Bottom of the lowest band, from local energies, in a monoclinic lattice with space group P2₁/c

A particle in the infinite continuum has H = −∇² + V, where

V = −0.6 C₁ − 0.5 C₂ − 0.8 C₃
C₁ = cos x
C₂ = sin x sin y
C₃ = cos(x − z) cos y

The coordinates are the phases bᵢ·r of the cell's reciprocal basis, so ∇² = ∂x² + 0.5∂x∂z + 1.25∂y² + 1.5∂z², with energies in units of ħ²b₁²/2m. Reciprocal vectors G = (h, j, l) have integer entries, and |G|² = h² + 0.5hl + 1.25j² + 1.5l². Bound the least energy E₀, which is measured from V's mean.

Bounds are rounded outwards (lower ones down, upper ones up). Percentages come from the printed numbers.

Term by term V ≥ −(0.6×1 + 0.5×1 + 0.8×1) = −1.9, and subdividing the cell proves V ≥ v = −1.41. To improve on E₀ ≥ −1.41, write H = (∇ + ∇S)†·(∇ + ∇S) + ε, with S real and periodic. Here ε = V + ∇²S − |∇S|² is the local energy of exp(−S). The first term is nonnegative and annihilates exp(−S), so min ε ≤ E₀ ≤ max ε (Barta).

Build S from C₁, C₂ and C₃. Each symmetrized wave C below has −∇²C = tC, so its coefficient in ∇Cᵢ·∇Cⱼ is that in CᵢCⱼ times (tᵢ + tⱼ − t)/2.

wave | t | size at most
C₁ | 1 | 1
C₂ | 2.25 | 1
C₃ | 3.25 | 1
C₄ = cos y cos z | 2.75 | 1
C₅ = cos 2x | 4 | 1
C₆ = cos 2y | 5 | 1
C₇ = sin 2x sin y | 5.25 | 1
C₈ = cos(2x − z) cos y | 5.75 | 1
C₉ = sin 2y sin z | 6.5 | 1
C₁₀ = cos(2x − 2z) | 8 | 1
C₁₁ = cos 2x cos 2y | 9 | 1
C₁₂ = sin(2x − z) sin 2y | 9.5 | 1
C₁₃ = cos(2x − 2z) cos 2y | 13 | 1

C₁² = 1/2 + (1/2) C₅, so |∇C₁|² = 1/2 − (1/2) C₅
C₁C₂ = (1/2) C₇, so ∇C₁·∇C₂ = −(1/2) C₇
C₁C₃ = (1/2) C₄ + (1/2) C₈, so ∇C₁·∇C₃ = (3/8) C₄ − (3/8) C₈
C₂² = 1/4 − (1/4) C₅ − (1/4) C₆ + (1/4) C₁₁, so |∇C₂|² = 9/16 − (1/16) C₅ + (1/16) C₆ − (9/16) C₁₁
C₂C₃ = (1/4) C₉ + (1/4) C₁₂, so ∇C₂·∇C₃ = −(1/8) C₉ − (1/2) C₁₂
C₃² = 1/4 + (1/4) C₆ + (1/4) C₁₀ + (1/4) C₁₃, so |∇C₃|² = 13/16 + (3/16) C₆ − (3/16) C₁₀ − (13/16) C₁₃

For S = s₁C₁ + s₂C₂ + s₃C₃, ε has mean −0.5 s₁² − 0.5625 s₂² − 0.8125 s₃², and its terms include C₁ times −0.6 − s₁, C₂ times −0.5 − 2.25 s₂ and C₃ times −0.8 − 3.25 s₃.

The coefficients −0.6, −2/9 and −16/65 would make ∇²S cancel V. Tuned for a term-by-term estimate, S = −0.21 C₁ − 0.22 C₂ − 0.24 C₃ gives
ε = −0.096075 − 0.39 C₁ − 0.005 C₂ − 0.02 C₃ − 0.0378 C₄ + 0.025075 C₅ − 0.013825 C₆ + 0.0462 C₇ + 0.0378 C₈ + 0.0132 C₉ + 0.0108 C₁₀ + 0.027225 C₁₁ + 0.0528 C₁₂ + 0.0468 C₁₃.
The waves add up to at most 0.7266 in size, so E₀ ≥ −0.823.

Tuned for the true minimum, S = −0.33 C₁ − 0.15 C₂ − 0.22 C₃ gives
ε = −0.10643125 − 0.27 C₁ − 0.1625 C₂ − 0.085 C₃ − 0.05445 C₄ + 0.05585625 C₅ − 0.01048125 C₆ + 0.0495 C₇ + 0.05445 C₈ + 0.00825 C₉ + 0.009075 C₁₀ + 0.01265625 C₁₁ + 0.033 C₁₂ + 0.039325 C₁₃.
Subdivision proves −0.449 ≤ ε ≤ 0.36 everywhere.

Since min ε is concave in S, it can be maximized numerically, and then proved by subdivision. The listed waves join S in order of their terms' sizes in the last ε above. The shortfall is measured from the upper end of −0.2310 ≤ E₀ ≤ −0.2309, which Ritz's method and a Schur complement give in 513 fully symmetric functions (the ground state is positive, so it has that symmetry).

waves in S | rounded coefficients of C₁, C₂, C₃ | E₀ ≥ | relative shortfall | time
C₁, C₂ and C₃ | −0.33, −0.15, −0.22 | −0.449 | 94% | 0.2 s
+ C₄, C₅ | −0.45, −0.18, −0.21 | −0.329 | 42% | 0.2 s
+ C₇, C₈, C₁₃ | −0.47, −0.19, −0.23 | −0.298 | 29% | 0.5 s
+ C₆, C₉, C₁₀, C₁₁, C₁₂ | −0.49, −0.20, −0.23 | −0.267 | 16% | 2.5 s
+ 13 more from the previous row's ε | −0.53, −0.21, −0.24 | −0.243 | 5.2% | 0.9 s

Add one wave to C₁, C₂ and C₃ and optimize again, for six of the ten others. C₄ with a rounded coefficient of −0.039 gives E₀ ≥ −0.361 (removing 40% of the shortfall), C₅ with 0.024 gives −0.400 (22%), C₈ with 0.019 gives −0.368 (37%) and C₁₃ with 0.0065 gives −0.394 (25%). C₇ and C₁₂ each remove little or nothing.

Second-order perturbation theory gives −0.6²×(1/2)/1 − 0.5²×(1/4)/2.25 − 0.8²×(1/4)/3.25 ≈ −0.2570, which is provably too low, by about 11% of |E₀|.